A sum of squares for a Heisenberg magnet on an infinite chain of corner-sharing squares

Site i has spin sᵢ and spin vector Sᵢ (ħ = 1). H is the sum of h over all shifts of the site numbers by multiples of 3. Enclose the ground-state energy per cell, e₀, for
  (a) h = S₁·S₂ + S₁·S₃ + 3S₂·S₄ + S₃·S₄, with all spins 1/2
  (b) h = 5S₁·S₂ + 5S₁·S₃ + 3S₂·S₄ + 3S₃·S₄, with all spins 1/2

Bounds are rounded outwards (lower ones down, upper ones up). Percentages come from the rounded numbers as printed.

(a) The aim is to write the energy as a constant plus squares A†A, whose means cannot be negative. Write [i j] for 4Sᵢ·Sⱼ. For spins ½, [i j]² = 3 − 2[i j] and [i j][j k] + [j k][i j] = 2[i k]. H is unchanged by shifts. Average the ground state over them, and write ≃ between operators that then have equal means. Let K = 4h = [1 2] + [1 3] + 3[2 4] + [3 4], and take
  A₁ = 10 + 3[2 4] + [3 4] + [4 5] + [4 6]
    A₁² = 136 + 42[2 4] + 18[3 4] + 18[4 5] + 18[4 6] + 6[2 3] + 6[2 5] + 6[2 6] + 2[3 5] + 2[3 6] + 2[5 6] ≃ 136 + 42[2 4] + 18[3 4] + 18[1 2] + 18[1 3] + 8[2 3] + 6[2 5] + 6[2 6] + 2[3 5] + 2[3 6]
  A₂ = 5[2 5] + 3[4 5] − [5 6]
    A₂² = 105 − 50[2 5] + 30[2 4] − 10[2 6] − 18[4 5] − 6[4 6] − 2[5 6] ≃ 105 − 50[2 5] + 30[2 4] − 10[2 6] − 18[1 2] − 6[1 3] − 2[2 3]
  A₃ = 11 − 3[2 3] + 3[2 4] − 2[2 6]
    A₃² = 187 − 84[2 3] + 48[2 4] − 52[2 6] − 18[3 4] + 12[3 6] − 12[4 6] ≃ 187 − 84[2 3] + 48[2 4] − 52[2 6] − 18[3 4] + 12[3 6] − 12[1 3]
Let W = 11A₁² + A₂² + A₃², and compare it with the energy term by term:
operator | coefficient in W | in 180K
[1 2] | 11·18 − 18 = 180 | 180
[1 3] | 11·18 − 6 − 12 = 180 | 180
[2 4] | 11·42 + 30 + 48 = 540 | 540
[3 4] | 11·18 − 18 = 180 | 180
[2 3] | 11·8 − 2 − 84 = 2 | 0
[2 5] | 11·6 − 50 = 16 | 0
[2 6] | 11·6 − 10 − 52 = 4 | 0
[3 5] | 11·2 = 22 | 0
[3 6] | 11·2 + 12 = 34 | 0
1 | 11·136 + 105 + 187 = 1788 | 0
So 180K ≃ W − 1788 − 2[2 3] − 16[2 5] − 4[2 6] − 22[3 5] − 34[3 6]. As ⟨W⟩ ≥ 0 and each bracket is −3 or 1, 4e₀ ≥ (−1788 − 2 − 16 − 4 − 22 − 34)/180 = −311/30 ≥ −10.3667.

For an upper bound, take the state, repeated every three sites, with
  the singlet S₂·S₄ = −3/4
  S₃ᶻ = 1/2
A bond between separate factors of the state gives ⟨Sᵢᶻ⟩⟨Sⱼᶻ⟩. This gives ⟨h⟩ = 3·(−3/4) = −9/4 = −2.25.

Hence −2.5917 ≤ e₀ ≤ −2.25, a gap of 15% of the trial energy's depth below the spectrum's mean (at 0). A ring of 12 sites gives −2.517 (uncertified).

(b) Average as before. Let K = 4h = 5[1 2] + 5[1 3] + 3[2 4] + 3[3 4], and take
  A₁ = 9 + [2 4] + [3 4] + 2[4 5] + 2[4 6]
    A₁² = 111 + 16[2 4] + 16[3 4] + 28[4 5] + 28[4 6] + 2[2 3] + 4[2 5] + 4[2 6] + 4[3 5] + 4[3 6] + 8[5 6] ≃ 111 + 16[2 4] + 16[3 4] + 28[1 2] + 28[1 3] + 10[2 3] + 4[2 5] + 4[2 6] + 4[3 5] + 4[3 6]
Let W = 8A₁²:
operator | in W | in 45K
[1 2] | 8·28 = 224 | 225
[1 3] | 8·28 = 224 | 225
[2 4] | 8·16 = 128 | 135
[3 4] | 8·16 = 128 | 135
[2 3] | 8·10 = 80 | 0
[2 5] | 8·4 = 32 | 0
[2 6] | 8·4 = 32 | 0
[3 5] | 8·4 = 32 | 0
[3 6] | 8·4 = 32 | 0
1 | 8·111 = 888 | 0
So 45K ≃ W − 888 + [1 2] + [1 3] + 7[2 4] + 7[3 4] − 80[2 3] − 32[2 5] − 32[2 6] − 32[3 5] − 32[3 6]. Thus 4e₀ ≥ (−888 − 3 − 3 − 21 − 21 − 80 − 32 − 32 − 32 − 32)/45 = −1144/45 ≥ −25.4223.

For an upper bound, take the state, repeated every three sites, with
  S₁ and S₂ + S₃ (spin 1) coupled to spin 1/2 up, with scalar product −1 and ⟨S₁ᶻ⟩ = −1/6, ⟨S₂ᶻ⟩ = ⟨S₃ᶻ⟩ = 1/3
In a group of sites at its largest spin p, Sᵢ acts as sᵢ/p times the group's spin, and an inner bond gives sᵢsⱼ. The moments follow from a rule: if spins p and q are coupled to total spin S with Sᶻ = S, the first has the mean z component [S(S+1) + p(p+1) − q(q+1)]/(2S + 2). This gives ⟨h⟩ = 5·(−1/2) + 5·(−1/2) + 3·(1/3)·(−1/6) + 3·(1/3)·(−1/6) = −16/3 ≤ −5.3333.

Hence −6.3556 ≤ e₀ ≤ −5.3333, a gap of 19% of the trial energy's depth below the spectrum's mean (at 0). A ring of 12 sites gives −5.994.